Band bottom of a tetragonal array of antidots with space group P4₁22

A particle in the infinite continuum has H = −∇²/(4π²) + V. The cell is spanned by perpendicular vectors of lengths 1, 1 and 0.8. With centres in fractional coordinates, V = 2 in balls of radius 0.14 centred at (1/4, 0.3, 1/8), (1/4, 0.7, 3/8), (0.3, 1/4, 5/8), (0.3, 3/4, 7/8), (0.7, 1/4, 3/8), (0.7, 3/4, 1/8), (3/4, 0.3, 7/8) and (3/4, 0.7, 5/8); and V = 0 elsewhere. Bound its least energy E₀.

Bounds are rounded outwards (lower ones down, upper ones up), and each term in a sum's upper bound is rounded up. Percentage widths come from the printed numbers.

The balls fill f = 8×(4π/3)×0.14³/0.8 ≈ 0.11494 of the cell. So ⟨V⟩ ≈ 0.22988, its variance is σ² ≈ 0.4069, and 0 ≤ E₀ ≤ 0.2299. Wave vectors are listed in the reciprocal basis, so exp(2πi G·r) is periodic for integers G = (h, j, l), and |G|² = h² + j² + 1.5625l². The ground state is periodic, and every wave but the constant has kinetic energy t = |G|² ≥ 1. Temple's bound is ⟨V⟩ − σ²/(1 − ⟨V⟩) ≥ −0.299, no better than min V. Capping all those t at 1 lowers H to 1 + V minus the projector on the constant. So E is a lower bound if 1 + V − E is positive, with harmonic mean at least 1. At E = 0.0786 that mean is 1/(0.11494/2.9214 + 0.88506/0.9214) ≈ 1.00010.

The Fourier coefficients are V(G) = V f F S, where F = 3(sin x − x cos x)/x³ at x = 2π|G| × radius, and S is the mean of exp(−2πi G·r) over the centres. Let w sum |V(G)|² over a set of equivalent G, so that by Parseval the w total σ². Among the first shells, it vanishes for (0, 0, 1) and (1, 1, 0). Off the constant, H ≥ t, so by the Schur complement any E below 1 with Σ w/(t − E) ≤ ⟨V⟩ − E is a lower bound. Try E = 0.149, with F and w calculated from unrounded values:

G | count | t | x | F | S | w | w/(t − 0.149) ≤
(1, 0, 0) | 4 | 1 | 0.88 | 0.925 | −0.155 | 0.00432 | 0.00508
(1, 0, 1) | 8 | 2.5625 | 1.41 | 0.815 | −0.017 | 8.41×10⁻⁵ | 0.00004
(1, 1, 1) | 8 | 3.5625 | 1.66 | 0.750 | 0.109 − 0.109i | 0.00568 | 0.00167
(2, 0, 0) | 4 | 4 | 1.76 | 0.723 | −0.905 | 0.09035 | 0.02347
(2, 1, 0) | 8 | 5 | 1.97 | 0.663 | 0.155 | 0.00444 | 0.00092
(2, 0, 1) | 8 | 5.5625 | 2.07 | 0.631 | −0.208 | 0.00726 | 0.00135

The remaining 0.2948, or 72% of σ², has t ≥ 6.25 and adds at most 0.04832. The total, 0.08085, is under ⟨V⟩ − E ≥ 0.08088, so E₀ ≥ 0.149, which beats 0.0786.

Now keep all waves below t = Λ, and write [g] for a function's matrix in them. Schur's bound subtracts ([V²] − [V]²)/(Λ − E) from [V]. Capping the kinetic energy at Λ replaces [V] by [1/(Λ + V − E)]⁻¹ − Λ + E, since a positive g is at least [1/g]⁻¹. Either way, E is a lower bound if t plus that matrix has no eigenvalue below E.

waves | Λ | Ritz (upper) | Schur | capped | width/(⟨V⟩ − E₀) | time
1 | 1 | 0.23 | −0.14 | 0.07 | 366% | 4 ms
19 | 3.56 | 0.225 | 0.112 | 0.149 | 174% | 6 ms
47 | 6.25 | 0.202 | 0.163 | 0.169 | 76% | 11 ms
153 | 13 | 0.1878 | 0.1803 | 0.1808 | 16% | 81 ms
395 | 24.25 | 0.1866 | 0.1833 | 0.1835 | 7.1% | 0.9 s
1011 | 45 | 0.1862 | 0.1847 | 0.1848 | 3.2% | 15 s

So 0.1848 ≤ E₀ ≤ 0.1862. The table's percentages take ⟨V⟩ − E₀ as 0.04368. From 153 waves on, the width falls about as Λ^−1.3. The Ritz state has kinetic energy 0.036, and 7.5% of its weight in the balls, which fill 11%.

Second-order perturbation theory has Σw/t ≈ 0.00432 + 0.00003 + 0.00159 + 0.02259 + 0.00089 + 0.00131, plus at most 0.04717. Its energy, in [0.1519, 0.1992], isn't placed on either side of E₀ by these bounds.

At other strengths:

V scaled by | ⟨V⟩ | capped, one wave | E₀ from 395 waves
−1 | −0.2299 | −1.1928 | [−0.2986, −0.2931]
0.25 | 0.0575 | 0.0393 | [0.05414, 0.05438]
1 | 0.2299 | 0.0786 | [0.1835, 0.1866]
4 | 0.9195 | 0.1033 | [0.444, 0.470]